Pairing of 7 active protons in orbits of a spherical Nilsson potential: quasi-spin bounds

Above a frozen core, the model keeps four levels (0d5/2, 0d3/2, 1s1/2, 0f7/2) at ε = 0, 2.4, 2.6, 6.9 MeV, with room for 3, 2, 1, 4 time-reversed pairs. Of the 7 protons, one in 0d5/2 stays unpaired (seniority 1), and its fixed energy 0 is left out. With p_j pairs in level j, and S₊ = Σ S_j₊ creating a pair in any state,
H = 4.8 p₂ + 5.2 p₃ + 13.8 p₄ − G S₊S₋, G = 0.4 MeV.
Bound the lowest energy E in this sector.

Bounds are rounded outwards (lower ones down, upper ones up), and the terms that go into them to the safe side. Gaps come from the printed numbers, unless stated otherwise.

Blocking leaves Ω = 2, 2, 1, 4 places for 3 pairs. The levels are quasi-spins 1, 1, 1/2, 2, with S_j₊S_j₋ = p_j(Ω_j − p_j + 1). The Fermi sea p = (2, 1, 0, 0) gives E ≤ 4.8 − 0.4·(2·1 + 1·2) = 3.2. The total quasi-spin is ≤ 9/2, so its Casimir gives S₊S₋ ≤ 3·7 = 21 and E ≥ 4.8 − 0.4·21 = −3.6. The state φ that attains 21 fills each level to 1/3, and has energy (1/3)·70 − 8.4 ≤ 14.934.

Schur complement. The state φ draws 3 of 9 places without replacement, so its energy variance is (3·6/8)·[834.88/9 − (70/9)²] ≤ 72.6089. Orthogonal to φ the quasi-spin is ≤ 7/2, so S₊S₋ ≤ 2·6 and H ≥ 4.8 − 0.4·12 = 0. With φ's energy rounded down, the lower root of (14.9333 − E)(0 − E) = 72.6089 gives E ≥ −3.863.

Two-level pieces. Write H as a sum of three pieces, each with one step of the spectrum and a share of G, so that E is at least the sum of their minima. With q pairs above level k, a piece is tridiagonal in q, for two quasi-spins that Perron–Frobenius makes maximal.
k | piece | quasi-spins | q | lowest ≥
1 | 4.8 q − 0.16 S₊S₋ | 1, 7/2 | 1 to 3 | 3.2088
2 | 0.4 q − 0.024 S₊S₋ | 2, 5/2 | 0 to 3 | −0.2020
3 | 8.6 q − 0.216 S₊S₋ | 5/2, 2 | 0 to 3 | −2.1532
Piece 1 has diagonal (3.36, 7.36, 12) and off-diagonal −0.16·(√24, √30). Shifted by −3.2088, its pivots are 0.151, 0.0877, 0.035 > 0.
Piece 2 has diagonal (−0.144, 0.136, 0.512, 0.984) and off-diagonal −0.024·(√30, √48, 6). Shifted by 0.2020, its pivots are 0.0580, 0.0401, 0.0240, 0.32 > 0.
Piece 3 has diagonal (−1.944, 6.008, 14.824, 24.504) and off-diagonal −0.216·(6, √48, √30). Shifted by 2.1532, its pivots are 0.209, 0.132, 0.0681, 6.1 > 0.
Summing all three, E ≥ 0.853.

Pair vibrations (RPA). Close the lowest level, with two pairs and energy 0. Let b = S_j₋/√Ω_j above and S_j₊/√Ω_j below. Then b†b is at most the number of excitations and [b, b†] ≤ 1, so Bogoliubov's sum of squares for true bosons, if stable, still bounds H from below. Give the bosons the coupling 0.39, and bound the other 0.01 of G by the Casimir. The modes solve
2/z + 2/(4.8 − z) + 1/(5.2 − z) + 4/(13.8 − z) = 1/0.39.
At z = 2.9361 the left side is at most 0.6811758 + 1.0730190 + 0.4417157 + 0.3681920 < 1/0.39, so this chemical potential is stable, and the root below that is ≤ 1.4542. Its shift from the closed level gives the zero-point energy, and the extra pair counts at the chemical potential, so E ≥ 0 + 2.9361 − (1.4542 − 0) − 0.01·21 ≥ 1.271.

Barta. No off-diagonal element of H is positive, so E is at least the least local energy Hψ/ψ of any ψ > 0. With the amplitude Π x_j^p_j on each placement of the 3 pairs, Hψ/ψ = Σ 2ε_j p_j − G[3 + (Σ p_j/x_j)(Σ (Ω_j − p_j) x_j)]. For x = 1, 0.253, 0.208, 0.0873, the five lowest of the 14 fillings p and the highest are
(0, 2, 1, 0): 14.8 − 0.4·(3 + 12.712831·2.3492) ≥ 1.654
(2, 1, 0, 0): 4.8 − 0.4·(3 + 5.9526·0.8102) ≥ 1.670
(2, 0, 1, 0): 5.2 − 0.4·(3 + 6.8077·0.8552) ≥ 1.671
(0, 0, 0, 3): 41.4 − 0.4·(3 + 34.3643·2.8013) ≥ 1.694
(0, 0, 1, 2): 32.8 − 0.4·(3 + 27.7172·2.6806) ≥ 1.880
(1, 0, 0, 2): 27.6 − 0.4·(3 + 23.9096·1.8886) ≥ 8.337
So E ≥ 1.654.

The projected BCS state (S₁₊ + 0.23 S₂₊ + 0.18 S₃₊ + 0.036 S₄₊)³|blocked⟩/3! has a squared norm of about 0.157, the t³ coefficient of (1 + t)² (1 + 0.0529 t)² (1 + 0.0324 t) (1 + 0.001296 t)⁴. It has ⟨p⟩ ≈ 1.91, 0.795, 0.252, 0.0425 and, from unrounded values, Σ 2ε_j⟨p_j⟩ ≤ 5.71512 and ⟨S₊S₋⟩ ≥ 8.6596, so E ≤ 5.71512 − 0.4·8.6596 ≤ 2.2513. Barta's least and greatest local energies Hψ/ψ for a converged ψ > 0 (14 components, 20 ms) give 2.2149 ≤ E ≤ 2.2150, with ⟨p⟩ ≈ 1.91, 0.782, 0.259, 0.0445. That upper bound is a gain of 0.985 MeV on the sea, of which this projected state misses 3.7%.

The column G = 0.4 gives the gap from each lower bound above to 2.2150, as a share of that gain. The other two use their own gains, and retuned, unrounded bounds.
method | G = 0.1 | G = 0.4 | G = 1.6 | time
Casimir | 2278% | 590% | 100% | <1 ms
Schur | 5838% | 617% | 44% | <1 ms
two-level pieces | 588% | 138% | 11% | 30 ms
bosons | 16% | 96% | 64% | 60 ms
Barta | 115% | 57% | 7.6% | 40 ms